A lower bound worked in full for hydroxydiacetylene (C₄H₂O), (4e, 4o)

The model geometry is planar Cs, with these bond lengths in Å: C1–C2 1.20; C2–C3 1.36; C3–C4 1.21; C4–O 1.29; C1–H1 1.05; O–H2 1.06. Angles: C2–C1–H1 180°, C1–C2–C3 180°, C2–C3–C4 180°, C3–C4–O 180°, H2–O–C4 110°. H is the Coulomb Hamiltonian of 4 electrons in the 4 natural orbitals of a ¹A′ CASSCF/def2-SVP solution, with 15 inner orbitals (13 a′, 2 a″) kept full.

Orbitals (Cs labels; main atomic weights):
1 (a″): π(C3–C4); C3 2p 53%, C4 2p 41%
2 (a′): in-plane π(C3–C4); C3 2p 50%, C4 2p 46%
3 (a′): in-plane π*(C3–C4); C4 2p 48%, C3 2p 43%
4 (a″): π*(C3–C4); C4 2p 51%, C3 2p 39%

With E_pq = Σ_σ a†_pσ a_qσ, and leaving out the constant energy of the nuclei and inner orbitals, H = Σ h_pq E_pq + ½ Σ (pq|rs)(E_pq E_rs − δ_qr E_ps). The integrals below, rounded to whole millihartrees (mEh), define this finite model, whose lower bounds say nothing about the continuum. Those not related to them by permutation symmetry are zero.
h₁₁ = −1740, h₂₂ = −1753, h₃₃ = −1384, h₄₄ = −1365, h₁₄ = −2, h₂₃ = 2
(11|11) = 476, (22|22) = 478, (33|33) = 515, (44|44) = 517, (11|22) = 438, (11|33) = 445, (11|44) = 479, (22|33) = 482, (22|44) = 448, (33|44) = 475
(12|12) = 19, (13|13) = 13, (14|14) = 135, (23|23) = 138, (24|24) = 14, (34|34) = 20
(11|14) = 6, (11|23) = −4, (12|13) = −1, (12|24) = −1, (12|34) = −17, (13|24) = −13, (13|34) = −1, (14|22) = −5, (14|23) = −109, (14|33) = −12, (14|44) = −21, (22|23) = 7, (23|33) = 18, (23|44) = 20, (24|34) = 2

Enclose its lowest singlet energy E by a trial state and a certificate short enough to check.

Energy bounds are rounded outwards (lower ones down, upper ones up), and floors on eigenvalues and the certificate's constant are rounded down. Gaps come from the printed energies.

The determinant Φ with occupations |2200⟩ has E₀ = 2h₁₁ + 2h₂₂ + (11|11) + (22|22) + 4(11|22) − 2(12|12) = −4318. These orthogonal functions have its spin:
E₃₂E₄₁Φ, with squared norm 4 and coupling to Φ −2(13|24) + 4(14|23) = −410
E₃₂²Φ/2, with coupling to Φ (23|23) = 138, lies −2h₂₂ + 2h₃₃ − (22|22) + (33|33) − 4(11|22) + 4(11|33) + 2(12|12) − 2(13|13) = 815 above it
E₄₁²Φ/2, with coupling to Φ (14|14) = 135
E₃₁²E₄₂²Φ/4, with coupling to Φ 0
On Φ and these, H − E₀ has the lower triangle [0; −410, 4332; 138, −402, 815; 135, −402, 0, 841; 0, −410, 135, 138, 1712]. The coefficients 1, 0.07, −0.13, −0.12, 0.04 give E ≤ −4318 − 66.7849/1.0525 ≤ −4381.45. Full CI, which is numerically exact, gives E ≤ −4383.309, so the correlation energy E₀ − E is 65.309 mEh.

On 4 electrons, H is a sum over pairs of K = (h + h′)/3 + v, where h and h′ act on the pair's two electrons and v is their repulsion. A singlet has on average 3 singlet and 3 triplet pairs. Each costs at least K's lowest eigenvalue for its spin (the D condition). The normalized pair 11 has 2×(−1740)/3 + 476 = −684.0, and 12 has (−1740 − 1753)/3 + 438 ± 19. Here are K's blocks, as rounded lower triangles, each with a floor on its eigenvalues that was proved by exact elimination.
Singlet 11, 14, 22, 23, 33, 44: [−684.0; 7.5, −421.0; 19.0, −1.4, −690.7; −1.4, −30.0, 10.8, −425.7; 13.0, −1.4, 138.0, 26.4, −407.7; 135.0, −30.6, 14.0, 2.8, 20.0, −393.0] ≥ −753.5
Singlet 12, 13, 24, 34: [−707.3; −4.3, −583.3; −6.7, −126.0, −577.3; −122.0, −13.7, 22.7, −421.3] ≥ −753.1
Triplet 12, 13, 24, 34: [−745.3; −2.3, −609.3; 4.7, 92.0, −605.3; 96.0, 11.7, 18.7, −461.3] ≥ −775.0
Triplet 14, 23: [−691.0; −4.0, −701.7] ≥ −703.1
So E ≥ −3×753.5 − 3×775.0 = −4585.5, a gap of 310% of the correlation energy.

Holes give the Q condition. The full shell has the Fock elements F₁₁ = −1740 + 476 + 2×438 − 19 + 2×445 − 13 + 2×479 − 135 = 1293, F₂₂ = −1753 + 478 + 2×438 − 19 + 2×482 − 138 + 2×448 − 14 = 1290, F₃₃ = −1384 + 515 + 2×445 − 13 + 2×482 − 138 + 2×475 − 20 = 1764, F₄₄ = −1365 + 517 + 2×479 − 135 + 2×448 − 14 + 2×475 − 20 = 1787, F₁₄ = −49 and F₂₃ = 58, and the energy tr(h + F) = −108. Its 4 holes have −F for h and the same repulsion, and form 3 singlet and 3 triplet pairs.
Singlet 11, 14, 22, 23, 33, 44: [−386.0; 31.6, −412.7; 19.0, −1.4, −382.0; −1.4, −30.0, −17.4, −398.0; 13.0, −1.4, 138.0, −1.9, −661.0; 135.0, −6.6, 14.0, 2.8, 20.0, −674.3] ≥ −735.3
Singlet 12, 13, 24, 34: [−404.0; −24.3, −561.0; 10.3, −126.0, −563.7; −122.0, 3.3, 2.7, −688.7] ≥ −734.1
Triplet 12, 13, 24, 34: [−442.0; −22.3, −587.0; −12.3, 92.0, −591.7; 96.0, −5.3, −1.3, −728.7] ≥ −758.0
Triplet 14, 23: [−682.7; −4.0, −674.0] ≥ −684.3
So E ≥ −108 − 3×735.3 − 3×758.0 = −4587.9, a gap of 313%.

Subtracting squares first does better. Let γ_pq = ⟨E_pq⟩ and Γ_pq,rs = Σ_στ ⟨a†_pσ a†_qτ a_sτ a_rσ⟩ = Γ_qp,sr = Γ_rs,pq in a real state, so that ⟨H⟩ = Σ h_pq γ_pq + ½ Σ (pr|qs) Γ_pq,rs. ‖B‖² is ⟨B†B⟩ summed over any spin components, P†_pq = a†_p↑a†_q↓ + a†_q↑a†_p↓ (one term if p = q), and σ_pq = a†_p σ a_q with Pauli's matrices.
s₁ = ‖E₁₄ − 0.51E₂₃ − 0.22E₃₂ + 0.21E₄₁‖² = 0.0441γ₁₁ + 0.0484γ₂₂ + 0.2601γ₃₃ + γ₄₄ + 1.0441Γ₁₄,₄₁ + 0.3085Γ₂₃,₃₂ + 0.42Γ₁₁,₄₄ − 0.6542Γ₁₂,₄₃ − 1.1124Γ₁₃,₄₂ + 0.2244Γ₂₂,₃₃
s₂ = ‖E₂₃ − 0.15E₄₁ + 0.13E₃₂ + 0.13E₄₄‖² = 0.0225γ₁₁ + 0.0169γ₂₂ + γ₃₃ + 0.0169γ₄₄ − 0.039γ₁₄ + 0.0225Γ₁₄,₄₁ + 1.0169Γ₂₃,₃₂ + 0.0169Γ₄₄,₄₄ − 0.3Γ₁₂,₄₃ − 0.039Γ₁₃,₄₂ − 0.039Γ₁₄,₄₄ + 0.26Γ₂₂,₃₃ + 0.2938Γ₂₄,₃₄
s₃ = ‖P†₁₁ + 0.65P†₂₂ + 0.13P†₄₄ + 0.12P†₃₃‖² = 1.4538 − γ₁₁ − 0.4225γ₂₂ − 0.0144γ₃₃ − 0.0169γ₄₄ + 0.5Γ₁₁,₁₁ + 0.21125Γ₂₂,₂₂ + 0.0072Γ₃₃,₃₃ + 0.00845Γ₄₄,₄₄ + 0.65Γ₁₁,₂₂ + 0.12Γ₁₁,₃₃ + 0.13Γ₁₁,₄₄ + 0.078Γ₂₂,₃₃ + 0.0845Γ₂₂,₄₄ + 0.0156Γ₃₃,₄₄
s₄ = ‖σ₁₄ − 0.96σ₂₃ + 0.18σ₃₂ − 0.17σ₄₁‖² = 0.0867γ₁₁ + 0.0972γ₂₂ + 2.7648γ₃₃ + 3γ₄₄ − 2.0578Γ₁₄,₁₄ − 1.0289Γ₁₄,₄₁ − 1.908Γ₂₃,₂₃ − 0.954Γ₂₃,₃₂ + 1.02Γ₁₁,₄₄ − 1.3728Γ₁₂,₃₄ − 0.6864Γ₁₂,₄₃ + 3.9624Γ₁₃,₂₄ + 1.9812Γ₁₃,₄₂ + 1.0368Γ₂₂,₃₃
s₅ = ‖E₂₁ − 0.94E₃₄ − 0.73E₁₂ + 0.66E₄₃‖² = γ₁₁ + 0.5329γ₂₂ + 0.4356γ₃₃ + 0.8836γ₄₄ + 1.5329Γ₁₂,₂₁ + 1.3192Γ₃₄,₄₃ − 1.46Γ₁₁,₂₂ − 2.8436Γ₁₃,₂₄ + 2.6924Γ₁₄,₂₃ − 1.2408Γ₃₃,₄₄
s₆ = ‖P†₁₁ + 0.71P†₁₄‖² = 2.0082 − 1.5041γ₁₁ − 0.5041γ₄₄ − 1.42γ₁₄ + 0.5Γ₁₁,₁₁ + 0.5041Γ₁₄,₁₄ + 0.5041Γ₁₄,₄₁ + 1.42Γ₁₁,₁₄
s₇ = ‖E₁₂ − 0.89E₄₃ + 0.7E₂₁ − 0.66E₃₄‖² = 0.49γ₁₁ + γ₂₂ + 0.7921γ₃₃ + 0.4356γ₄₄ + 1.49Γ₁₂,₂₁ + 1.2277Γ₃₄,₄₃ + 1.4Γ₁₁,₂₂ − 2.704Γ₁₃,₂₄ − 2.566Γ₁₄,₂₃ + 1.1748Γ₃₃,₄₄
s₈ = ‖P†₂₂ + 0.19P†₂₃ + 0.15P†₃₃‖² = 1.0947 − 1.0361γ₂₂ − 0.0586γ₃₃ − 0.437γ₂₃ + 0.5Γ₂₂,₂₂ + 0.0361Γ₂₃,₂₃ + 0.0361Γ₂₃,₃₂ + 0.01125Γ₃₃,₃₃ + 0.38Γ₂₂,₂₃ + 0.15Γ₂₂,₃₃ + 0.057Γ₂₃,₃₃
s₉ = ‖E₂₄ − 0.94E₁₃‖² = 0.8836γ₃₃ + γ₄₄ + 0.8836Γ₁₃,₃₁ + Γ₂₄,₄₂ − 1.88Γ₁₄,₃₂

In ⟨H⟩ − 228.1s₁ − 165s₂ − 70s₃ − 17s₄ − 28s₅ − 15.7s₆ − 10s₇ − 38s₈ − 51.3s₉, these coefficients change:
constant: −1.4538×70 − 2.0082×15.7 − 1.0947×38 ≥ −174.9
γ₁₁: −1740 − 0.0441×228.1 − 0.0225×165 + 70 − 0.0867×17 − 28 + 1.5041×15.7 − 0.49×10 ≈ −1694.53
γ₂₂: −1753 − 0.0484×228.1 − 0.0169×165 + 0.4225×70 − 0.0972×17 − 0.5329×28 − 10 + 1.0361×38 ≈ −1724.46
γ₃₃: −1384 − 0.2601×228.1 − 165 + 0.0144×70 − 2.7648×17 − 0.4356×28 − 0.7921×10 + 0.0586×38 − 0.8836×51.3 ≈ −1717.54
γ₄₄: −1365 − 228.1 − 0.0169×165 + 0.0169×70 − 3×17 − 0.8836×28 + 0.5041×15.7 − 0.4356×10 − 51.3 ≈ −1718.19
γ₁₄: −4 + 0.039×165 + 1.42×15.7 ≈ 24.73
γ₂₃: 4 + 0.437×38 ≈ 20.61
Γ₁₁,₁₁: 238 − 0.5×70 − 0.5×15.7 = 195.15
Γ₁₂,₂₁: 19 − 1.5329×28 − 1.49×10 ≈ −38.82
Γ₁₃,₃₁: 13 − 0.8836×51.3 ≈ −32.33
Γ₁₄,₁₄: 479 + 2.0578×17 − 0.5041×15.7 ≈ 506.07
Γ₁₄,₄₁: 135 − 1.0441×228.1 − 0.0225×165 + 1.0289×17 − 0.5041×15.7 ≈ −97.29
Γ₂₂,₂₂: 239 − 0.21125×70 − 0.5×38 ≈ 205.21
Γ₂₃,₂₃: 482 + 1.908×17 − 0.0361×38 ≈ 513.06
Γ₂₃,₃₂: 138 − 0.3085×228.1 − 1.0169×165 + 0.954×17 − 0.0361×38 ≈ −85.31
Γ₂₄,₄₂: 14 − 51.3 = −37.3
Γ₃₃,₃₃: 257.5 − 0.0072×70 − 0.01125×38 ≈ 256.57
Γ₃₄,₄₃: 20 − 1.3192×28 − 1.2277×10 ≈ −29.21
Γ₄₄,₄₄: 258.5 − 0.0169×165 − 0.00845×70 = 255.12
Γ₁₁,₁₄: 12 − 1.42×15.7 ≈ −10.29
Γ₁₁,₂₂: 19 − 0.65×70 + 1.46×28 − 1.4×10 = 0.38
Γ₁₁,₃₃: 13 − 0.12×70 = 4.6
Γ₁₁,₄₄: 135 − 0.42×228.1 − 0.13×70 − 1.02×17 ≈ 12.76
Γ₁₂,₃₄: −26 + 1.3728×17 ≈ −2.66
Γ₁₂,₄₃: −218 + 0.6542×228.1 + 0.3×165 + 0.6864×17 ≈ −7.61
Γ₁₃,₂₄: −34 − 3.9624×17 + 2.8436×28 + 2.704×10 = 5.3
Γ₁₃,₄₂: −218 + 1.1124×228.1 + 0.039×165 − 1.9812×17 ≈ 8.49
Γ₁₄,₂₃: −34 − 2.6924×28 + 2.566×10 ≈ −83.73
Γ₁₄,₃₂: −26 + 1.88×51.3 ≈ 70.44
Γ₁₄,₄₄: −42 + 0.039×165 ≈ −35.57
Γ₂₂,₂₃: 14 − 0.38×38 = −0.44
Γ₂₂,₃₃: 138 − 0.2244×228.1 − 0.26×165 − 0.078×70 − 1.0368×17 − 0.15×38 ≈ 15.13
Γ₂₂,₄₄: 14 − 0.0845×70 ≈ 8.09
Γ₂₃,₃₃: 36 − 0.057×38 ≈ 33.83
Γ₂₄,₃₄: 40 − 0.2938×165 ≈ −8.48
Γ₃₃,₄₄: 20 − 0.0156×70 + 1.2408×28 − 1.1748×10 ≈ 41.9
Sharing each, unrounded, among its equal moments gives new integrals, and a new K.
Singlet 11, 14, 22, 23, 33, 44: [−739.39; −1.45, −728.80; 0.38, −1.41, −739.21; −1.41, −6.64, 4.55, −719.58; 4.60, −1.41, 15.13, 28.78, −631.89; 12.76, −19.32, 8.09, 2.83, 41.90, −635.22] ≥ −741.74
Singlet 12, 13, 24, 34: [−740.48; −1.57, −724.69; −1.88, 6.90, −736.85; −5.14, −8.88, 1.20, −699.46] ≥ −741.73
Triplet 12, 13, 24, 34: [−662.84; 0.43, −660.03; −0.12, −1.60, −662.25; 2.47, 6.88, −2.80, −641.03] ≥ −663.24
Triplet 14, 23: [−534.21; −77.09, −548.96] ≥ −619.03
So E ≥ −174.9 − 3×741.74 − 3×663.24 = −4389.84, a gap of 10%, and with the short trial state −4389.84 ≤ E ≤ −4381.45.

What each square buys, with the weights optimized afresh each time:
square | E ≥ with those up to it | E ≥ with all but it
s₁ | −4470.2 | −4523.0
s₂ | −4450.0 | −4417.1
s₃ | −4428.4 | −4412.7
s₄ | −4415.1 | −4405.6
s₅ | −4410.2 | −4411.6
s₆ | −4406.0 | −4400.7
s₇ | −4399.4 | −4405.9
s₈ | −4396.3 | −4397.5
s₉ | −4388.6 | −4396.3

A semidefinite program over all squares of aa, a†a† and a†a (DQG) certifies −4385.241 (a gap of 3.0%, in 0.07 s). Adding T1 and T2′, the sums of two squares of cubic operators whose three-electron terms cancel, gives −4383.866 (a gap of 0.85%, in 0.2 s).